The one-dimensional exponential model of He–H–H

Four electrons on a continuous line repel by w(r) = exp(−r/2), in atomic units. Fixed nuclei of charges 2, 1 and 1 at x = −2, 0 and 2 attract each with v(x) = −2 exp(−|x + 2|/2) − exp(−|x|/2) − exp(−|x − 2|/2). E is the lowest singlet, and E′ the lowest triplet. Nuclear repulsion is not included.

Bounds, including those on v and orbital energies, are rounded outwards (lower ones down, upper ones up). Gaps come from the printed numbers.

Cutting the line at ±17 with Neumann conditions can only lower E, and v ≥ −0.002 outside. With one, two, three or four electrons out there, their repulsion dropped and the rest bounded as below, the energy is at least −4.131 − 0.002 = −4.133, −3.329 − 2 × 0.002 = −3.333, −1.944 − 3 × 0.002 = −1.950 or −4 × 0.002 = −0.008. So a lower bound for |x| < 17 holds on the whole line, up to −4.133.

At the nuclei, v(−2) = −2 − exp(−1) − exp(−2) = −2.503, v(0) = −2 exp(−1) − 1 − exp(−1) = −2.104 and v(2) = −2 exp(−2) − exp(−1) − 1 = −1.639. Inside the cuts, orbitals 1 to 5 have energies of at least −1.944, −1.486, −1.039, −0.648, −0.354. Dropping w gives E ≥ −2 × 1.944 − 2 × 1.486 = −6.860.

A preliminary trial state gives E ≤ −4.51. Bazley's inequality w ≥ P[P(w + c)⁻¹P]⁻¹P − c holds for any projection P and shift c > 0. If P keeps the orbital products with energy under the cutoff −4.51 + 6c, all others stay at or above −4.51, and a finite matrix gives the bound. Projected singly, the pairs in the orbitals (1,1,2,2), even or odd under exchange, would trade means for harmonic means:
pair | number | ⟨w⟩ | 1/⟨1/(w + 0.05)⟩ − 0.05
(1,1) even | 1 | 0.615 | 0.521
(1,2) odd | 3 | 0.451 − 0.118 ≈ 0.333 | 0.269
(1,2) even | 1 | 0.451 + 0.118 ≈ 0.569 | 0.437
(2,2) even | 1 | 0.474 | 0.308
First order is about −6.860 + 0.615 + 3 × 0.333 + 0.569 + 0.474 ≈ −4.203. The cutoff −4.21 keeps 95 singlets and gives −4.544. The best trial state's main configurations in the first eight orbitals have these uncertified weights.
orbitals | energy | in that matrix's lowest state | in the best trial state
(1,1,2,2) | −2 × 1.944 − 2 × 1.486 = −6.860 | 0.6238 | 0.6145
(1,1,2,4) | −2 × 1.944 − 1.486 − 0.648 = −6.022 | 0.1350 | 0.1407
(1,1,2,3) | −2 × 1.944 − 1.486 − 1.039 = −6.413 | 0.1250 | 0.1243
(1,2,2,3) | −1.944 − 2 × 1.486 − 1.039 = −5.955 | 0.0770 | 0.0745
(1,1,2,5) | −2 × 1.944 − 1.486 − 0.354 = −5.728 | 0.0066 | 0.0062
(1,1,3,3) | −2 × 1.944 − 2 × 1.039 = −5.966 | 0.0049 | 0.0056
(1,2,3,4) | −1.944 − 1.486 − 1.039 − 0.648 = −5.117 | 0.0045 | 0.0051
all others | – | 0.0232 | 0.0291

Rayleigh–Ritz with walls at ±17 gives upper bounds, and gaps are relative to w's effect, 2.34.
c | cutoff | Neumann states | lower | upper | gap | time
0.05 | −4.21 | 95 | −4.544 | −4.516 | 1.2% | 0.13 s
0.15 | −3.61 | 232 | −4.534 | −4.518 | 0.68% | 0.20 s
0.3 | −2.71 | 723 | −4.5270 | −4.5198 | 0.31% | 0.59 s
So −4.5270 ≤ E ≤ −4.5198. Removing electrons in turn (the least spin is lowest, by Lieb–Mattis) leaves [He–H–H]⁺ in [−4.1296, −4.1275], costing 0.3902 to 0.3995, then [He–H–H]²⁺ in [−3.32876, −3.32866], costing 0.79874 to 0.80094, then [He–H–H]³⁺ in [−1.94351, −1.94350], costing 1.38515 to 1.38526.

The same method encloses the other state.
state | bound without w (inside the cuts) | main orbitals and weight | lower | upper | minus E
lowest triplet | −6.413 | (1,1,2,3), 64% | −4.3255 | −4.3188 | [0.1943, 0.2082]

Moving the three nuclei gives:
spacings | nuclear repulsion | that plus E | E′ − E
1, 1 | 3w(1) + 2w(2) = 2.5554 | [−2.7871, −2.7776] | [0.2140, 0.2384]
1.5, 1.5 | 3w(1.5) + 2w(3) = 1.8634 | [−3.0576, −3.0494] | [0.2248, 0.2460]
2, 2 | 3w(2) + 2w(4) = 1.37431 | [−3.1527, −3.1454] | [0.1943, 0.2082]
2.5, 2.5 | 3w(2.5) + 2w(5) = 1.0237 | [−3.175, −3.164] | [0.131, 0.155]
3.5, 3.5 | 3w(3.5) + 2w(7) = 0.5817 | [−3.155, −3.144] | [0.033, 0.061]
So along this path the total has a local minimum between (2, 2) and (3.5, 3.5).